A renormalized lower bound for the spin-1 XXZ chain with single-ion anisotropy and rhombic anisotropy

Each site n ∈ ℤ has a spin Sₙ of length 1 (ħ = 1), and

H = Σₙ [SˣₙSˣₙ₊₁ + SʸₙSʸₙ₊₁ + 0.5 SᶻₙSᶻₙ₊₁ − (Sᶻₙ)² − 0.1 [(Sˣₙ)² − (Sʸₙ)²]].

Bound the ground-state energy per site, e, by consistent marginals that a matrix-product tensor compresses.

Bounds are rounded outwards (lower ones down, upper ones up). Gaps come from the printed numbers.

Turning every second spin by π about y makes the summand −SˣₙSˣₙ₊₁ + SʸₙSʸₙ₊₁ − 0.5 SᶻₙSᶻₙ₊₁ − (Sᶻₙ)² − 0.1 (Sˣₙ)² + 0.1 (Sʸₙ)², and all below is in that frame. Take the matrix-product state with A(+) = [[−6, −4], [−4, −2]], A(0) = [[7, 0], [0, −4]] and A(−) = [[−6, 4], [4, −2]]. On the entries 11, 12, 22 of a symmetric M, its transfer map M → ΣAMAᵀ is [[121, 0, 32], [0, 28, 0], [32, 0, 24]], with leading eigenvalue (145 + √13505)/2 ≈ 130.61. Contracting with the fixed point [[0.769, 0], [0, 0.231]] (shown rounded) on both sides gives ⟨SˣₙSˣₙ₊₁⟩ = 0.7614, ⟨SʸₙSʸₙ₊₁⟩ = −0.2315, ⟨SᶻₙSᶻₙ₊₁⟩ = 0.2999, ⟨(Sᶻₙ)²⟩ = 0.6457, ⟨(Sˣₙ)²⟩ = 0.8651 and ⟨(Sʸₙ)²⟩ = 0.4892, so e ≤ −1.826. Bond dimension χ = 48 gives e ≤ −1.859. The best product state found has −1.626, which puts the correlation energy at about 0.233. Gaps to −1.859, in brackets below, are fractions of that.

Minimizing the energy over density matrices of a window whose left and right marginals agree gives e ≥ −2.355 on 2 sites (213%), −1.952 on 3 (40%), −1.944 on 4 (36%) and −1.893 on 5 (15%), the last in 1 s.

Beyond four sites, keep only ω = (1⊗W⊗1)ρ(1⊗W⊗1)ᵀ, of side 9χ², where W sends the inner spins to the product of their matrices: ++ → [[52, 32], [32, 20]], +0 → [[−42, 16], [−28, 8]], +− → [[20, −16], [16, −12]], 0+ → [[−42, −28], [16, 8]], 00 → [[49, 0], [0, 16]], 0− → [[−42, 28], [−16, 8]], −+ → [[20, 16], [−16, −12]], −0 → [[−42, −16], [28, 8]], −− → [[52, −32], [−32, 20]], and so on. If R and L multiply in one more spin's matrix on the right and on the left, the next length's ω′ ⪰ 0 has tr_right ω′ = (1⊗R)ω(1⊗R)ᵀ and tr_left ω′ = (L⊗1)ω(L⊗1)ᵀ. The state is also averaged over the rotation by π about z and the rotation by π about x, which the four-site ρ must respect. The true state meets all these conditions whatever the tensor, so each entry below is a lower bound on e. A column ends when it stalls, closes the gap or grows costly.

sites | side of ρ | the tensor above | a χ = 3 tensor with energy −1.847
6 | 729 | −1.893 (15%), 0.1 s | −1.892 (14%), 1 s
8 | 6561 | −1.885 (11%), 0.2 s | −1.878 (8.2%), 2 s
12 | 3¹² | −1.884 (11%), 0.3 s | −1.872 (5.6%), 5 s
16 | 3¹⁶ | −1.883 (10%), 0.5 s | −1.871 (5.2%), 9 s
24 | 3²⁴ | not run | −1.871 (5.2%), 17 s

Compression leaves a gap of 0.012 at best in this table, 2.8 times smaller than the 0.034 of five full sites. A random χ = 2 tensor gives −1.911 (22%) on 12 sites. Altogether −1.871 ≤ e ≤ −1.859. The lower bound comes from the table's entry for 24 sites and χ = 3, and the upper from the state with χ = 48, by separate certificates that are not printed.

uncertified mean, in the turned frame | optimum on 24 sites, χ = 3 | a trial state of large χ
SˣₙSˣₙ₊₁ | 0.5417 | 0.5485
SʸₙSʸₙ₊₁ | −0.3469 | −0.3318
SᶻₙSᶻₙ₊₁ | 0.4897 | 0.4829
(Sᶻₙ)² | 0.7205 | 0.7194
(Sˣₙ)² | 0.7242 | 0.7323
(Sʸₙ)² | 0.5553 | 0.5483